Which solvable potential comes closest to a string-breaking potential for strangeonium?

In the continuum in three dimensions, H = −2∇² + V(r), in GeV and GeV⁻¹, for two quarks of mass 0.5, with V(r) = −0.5/r + (1 − e^(−0.2r)). With n radial nodes, bound the levels (n = 0, ℓ = 0), (n = 0, ℓ = 1), (n = 1, ℓ = 0) and (n = 2, ℓ = 0) by pointwise comparison with solvable potentials. Errors, in brackets, are relative to the binding energy below V(∞) = 1.

Bounds are rounded outwards (lower ones down, upper ones up). Errors and the gap come from the printed numbers.

Let U be V plus the centrifugal term. If U − W ≥ c everywhere, min–max puts each level above c plus W's level, and U − W ≤ c puts it below. Each c is proved in interval arithmetic, for rounded parameters. Only some of the forms tried are listed. On each side the last is the best, leaving aside any that barely improves on a simpler one. Errors are measured from the middle of the node count's interval.

For n = 0, ℓ = 0, U = −0.5/r + (1 − e^(−0.2r)), and a validated node count gives 0.5898 < E < 0.5899.
- The Coulomb form, W = 2[s(s − 1)/r² − b/r], has the level 2[−b²/(2n + 2s)²]. With s = 1 and b = 0.708: W = −1.416/r and U − W ≥ 0.7558, tightest at r ≈ 2.8. Adding 2[−(0.708/2)²] ≈ −0.2506 gives E ≥ 0.505 (21%).
- The Pöschl–Teller form, W = 2[α²s(s − 1)/sinh²(αr) − α²b(b + 1) sech²(αr)], has the level 2[−α²(b − s − 2n)²] if b > s + 2n. With α = 0.28, s = 0.82 and b = 1.82: W = −0.02314368/sinh²(0.28r) − 0.80476032 sech²(0.28r) and U − W ≥ 0.7121, tightest at r ≈ 1.1 and 4.8. Adding 2[−(0.28·1)²] ≈ −0.1568 gives E ≥ 0.555 (8.5%).
- From below, the search found no gain from moving s away from 1 in the Coulomb form.
- Kratzer, with s = 1.71 and b = 1.65: W = 2.4282/r² − 3.3/r and U − W ≤ 1.1272, tightest at r ≈ 2.3 and 14. Adding 2[−(1.65/3.42)²] ≈ −0.4655 gives E ≤ 0.662 (18%).
- Pöschl–Teller, with α = 0.19, s = 1 and b = 3.2: W = −0.970368 sech²(0.19r) and U − W ≤ 1.0027, tightest at r ≈ 3.5 and ∞. Adding 2[−(0.19·2.2)²] ≈ −0.3494 gives E ≤ 0.654 (16%).
- The trigonometric Rosen–Morse form, W = 2[s(s − 1)α²/sin²(αr) − bα cot(αr)], has the level 2[−b²/(2n + 2s)² + α²(n + s)²] inside a wall at π/α. With α = 0.23, s = 1.22 and b = 0.763: W = 0.02839672/sin²(0.23r) − 0.35098 cot(0.23r) and U − W ≤ 0.6559, tightest at r ≈ 1.3 and 5.4. Adding 2[0.2806² − (0.763/2.44)²] ≈ −0.0381 gives E ≤ 0.618 (6.9%).
The gap is 15%. This is how far the two best curves lie from U:
r | 0.9 | 2 | 3.7 | 6 | 9.1
probability inside r | 2% | 15% | 50% | 85% | 98%
Pöschl–Teller, below | 0.0096 | 0.0312 | 0.0107 | 0.0113 | 0.0910
trigonometric Rosen–Morse, above | 0.0477 | 0.0119 | 0.0107 | 0.0021 | 0.1127

For n = 0, ℓ = 1, U = −0.5/r + (1 − e^(−0.2r)) + 4/r², and a validated node count gives 0.86525 < E < 0.86526.
- Pöschl–Teller, with α = 0.15, s = 1.68 and b = 3.05: W = 0.051408/sinh²(0.15r) − 0.5558625 sech²(0.15r) and U − W ≥ 0.94364, tightest at r ≈ 3.6 and 9.5. Adding 2[−(0.15·1.37)²] ≈ −0.08446 gives E ≥ 0.8591 (4.6%).
- The oscillator form, W = 2[s(s − 1)/r² + b²r²], has the level 2[b(4n + 2s + 1)]. With s = 2 and b = 0.0386: W = 4/r² + 0.00297992r² and U − W ≤ 0.5449, tightest at r ≈ 8.0. Adding 2[0.0386·5] ≈ 0.3860 gives E ≤ 0.931 (49%).
- Pöschl–Teller, with α = 0.14, s = 2 and b = 3.7: W = 0.0784/sinh²(0.14r) − 0.681688 sech²(0.14r) and U − W ≤ 1.0001, tightest at r ≈ 6.4 and ∞. Adding 2[−(0.14·1.7)²] ≈ −0.1133 gives E ≤ 0.887 (16%).
- Kratzer, with s = 2.58 and b = 2.02: W = 8.1528/r² − 4.04/r and U − W ≤ 1.17714, tightest at r ≈ 10. Adding 2[−(2.02/5.16)²] ≈ −0.30650 gives E ≤ 0.8707 (4.0%).

For n = 1, ℓ = 0, U = −0.5/r + (1 − e^(−0.2r)), and a validated node count gives 0.92043 < E < 0.92044.
- Pöschl–Teller, with α = 0.17, s = 0.74 and b = 3.49: W = −0.01112072/sinh²(0.17r) − 0.90573178 sech²(0.17r) and U − W ≥ 0.92687, tightest at r ≈ 1.2 and 11. Adding 2[−(0.17·0.75)²] ≈ −0.03251 gives E ≥ 0.8943 (33%).
- Pöschl–Teller, with α = 0.12, s = 1 and b = 4.06: W = −0.59165568 sech²(0.12r) and U − W ≤ 1, tightest at r ≈ 8.2 and ∞. Adding 2[−(0.12·1.06)²] ≈ −0.03236 gives E ≤ 0.9677 (59%).
- Kratzer, with s = 1.64 and b = 1.56: W = 2.0992/r² − 3.12/r and U − W ≤ 1.11569, tightest at r ≈ 2.0 and 14. Adding 2[−(1.56/5.28)²] ≈ −0.174587 gives E ≤ 0.9412 (26%).

For n = 2, ℓ = 0, U = −0.5/r + (1 − e^(−0.2r)), and a validated node count gives 0.98976 < E < 0.98977.
- Pöschl–Teller, with α = 0.13, s = 0.78 and b = 4.89: W = −0.00580008/sinh²(0.13r) − 0.97351098 sech²(0.13r) and U − W ≥ 0.97769, tightest at r ≈ 1.1 and 21. Adding 2[−(0.13·0.11)²] ≈ −0.00041 gives E ≥ 0.9772 (123%).
- Coulomb, with s = 1 and b = 0.25: W = −0.5/r and U − W ≤ 1, tightest at r = ∞. Adding 2[−(0.25/6)²] ≈ −0.00347 gives E ≤ 0.9966 (67%).

By these comparisons, the step from (n = 0, ℓ = 1) up to (n = 1, ℓ = 0) is between 0.023 and 0.083, which proves their order.